The Al–P midpoint density in quartet AlP⁺ from density matrices under an energy cap

AlP⁺ has a bond of 2.50 Å, with z pointing from Al to P. Ĥ is the Coulomb Hamiltonian of 7 electrons (20 more are frozen) in 8 orbitals: 7σ² 8σ² 9σ¹ 3π² of Hartree–Fock (ROHF) in cc-pVTZ, and the 3 virtual combinations closest to the STO-3G space. Its rounded integrals define a finite-basis problem, not the continuum one. Energies are in mEh, with totals counted from E(ROHF) = −582.387 Eh. The spin-averaged Fock levels are 7σ −949 (91% on P), 8σ −633 (82% on Al), 9σ −391 (69% on P), 3π −382 (97% on P), 4π 16 (97% on Al) and 10σ 138 (77% on Al). Percentages are uncertified weights of orbitals on atoms and, below, of vectors in excitations i → a of the ROHF determinant (only the largest are listed).

ψ is the lowest of 352 ⁴A₂ states (in C₂v), and A is the Al–P midpoint density, the density of all electrons halfway between those nuclei (in a₀⁻³). Operators are projected on these states. Enclose ⟨A⟩ in ψ by semidefinite programs over the 352 elements of the spin-averaged one- and two-electron density matrices, given the electron number N, the spin S and an upper bound U on the energy. Only the mean of S² is imposed, which is weaker than working in the state of largest S_z. Bounds are rounded outwards. Widths are taken from the printed bounds; other table entries, intermediate steps and diagnostics use unrounded values.

The one-electron matrix of A has the rounded eigenvalues 0 (×7), 0.04091, and the frozen electrons add 0.00014. Filling the unrounded ones from either end with 5 up spins and 2 down spins gives A₋ = 0.0001 ≤ A ≤ A₊ = 0.082. Shell by shell, ROHF gives 0.00014 (frozen electrons) + 2×0.01168 (7σ) + 2×0.00688 (8σ) + 0.01970 (9σ) ≈ 0.057. Every state has ⟨O†O⟩ ≥ 0 for O ~ aa (D), a†a† (Q) and a†a (G), and ⟨O†O + OO†⟩ ≥ 0 for aaa (T1) and a†aa (T2). For O ~ a†a that keep its spin and spatial symmetry, the eigenstate ψ also obeys 8 Brillouin equations ⟨[Ĥ, O]⟩ = 0 (B) and, being the lowest, stability, ⟨[O†, [Ĥ, O]]⟩ ≥ 0 (St). So ⟨A⟩ lies between the extremes of A over all density matrices that pass these tests and have ⟨Ĥ⟩ ≤ U; no gap is needed. With U = −35.71, from full CI, verified dual solutions give these intervals, whose widths are in units of 0.00171, the distance from ROHF's 0.05695 to the uncertified true 0.05866:
conditions | largest block | seconds | energy ≥ | ⟨A⟩ | width
D and occupations ≤ 2 | 16 | 0.10 | −1356 | [0.0001, 0.0820] | 48
DQ | 16 | 0.15 | −604 | [0.0028, 0.0819] | 46
DQG | 24 | 0.28 | −53 | [0.0484, 0.0703] | 13
DQG + B | 24 | 0.26 | −53 | [0.0529, 0.0653] | 7.3
DQG + T1 + T2 | 160 | 5.7 | −38.6 | [0.0541, 0.0636] | 5.6
DQG + T1 + T2 + B | 160 | 5.5 | −38.6 | [0.0565, 0.0611] | 2.7

B removes 43% of the DQG width. It cannot raise the energy bound, since the relaxed set is closed under orbital rotations. T1 and T2 take the distance from that bound to U from 17.29 to 2.89, for which a square-root law predicts a width of 0.0219×√(2.89/17.29) ≈ 0.0090; it is 0.0095. Keeping occupations between 0 and 2, DQG + B gives [0.0485, 0.0719] without D, [0.0456, 0.0722] without Q and [0.0075, 0.0809] without G.

On states of this N and S, with the squares O†O sorted by O's spin, the DQG certificates read, with rounded multipliers, A − 0.0484 ⪰ 0.000320(U − Ĥ) + squares, whose mean in ψ includes 46% from singlet G, 24% from triplet G and 13% from singlet D; and 0.0703 − A ⪰ 0.000302(U − Ĥ) + squares, whose mean in ψ includes 42% from singlet G, 34% from triplet G and 10% from singlet D. DQG's extreme one-electron density matrices (uncertified) differ most in:
element | of A | at the minimum | in ψ | at the maximum
8σ–9σ | 0.01164 | −0.121 | 0.064 | 0.300
9σ–10σ | 0.00723 | −0.066 | 0.021 | 0.160
7σ–9σ | 0.01517 | −0.099 | 0.011 | 0.098
7σ–10σ | 0.00557 | −0.039 | 0.008 | 0.069
The minimum has |⟨[Ĥ, O]⟩| = 91 for the rotation of 7σ into 9σ, and a violated doublet T2 condition, led by a†(8σ) a(3π) a(8σ). The maximum has |⟨[Ĥ, O]⟩| = 68 for the rotation of 7σ into 9σ, and a violated doublet T2 condition, led by a†(8σ) a(3π) a(8σ).

Looser caps give these intervals, beside the extremes over genuine states under the same cap:
cap U | all ⁴A₂ states (uncertified) | DQG | DQG + B | DQG + B + St
none | – | [0.0001, 0.0820] | [0.0001, 0.0820] | [0.0020, 0.0804]
0 (ROHF) | [0.0428, 0.0748] | [0.0402, 0.0772] | [0.0470, 0.0715] | [0.0470, 0.0715]
−35.2 (CISD) | [0.0566, 0.0607] | [0.0483, 0.0704] | [0.0527, 0.0654] | [0.0527, 0.0654]
−35.71 (full CI) | [0.05844, 0.05888] | [0.0484, 0.0703] | [0.0529, 0.0653] | [0.0529, 0.0653]

Under the ROHF cap, DQG + B gives a narrower interval than perfect knowledge of which density matrices belong to states would. Every interval contains the ROHF value, 0.05695, so the direction of the correlation shift is not decided.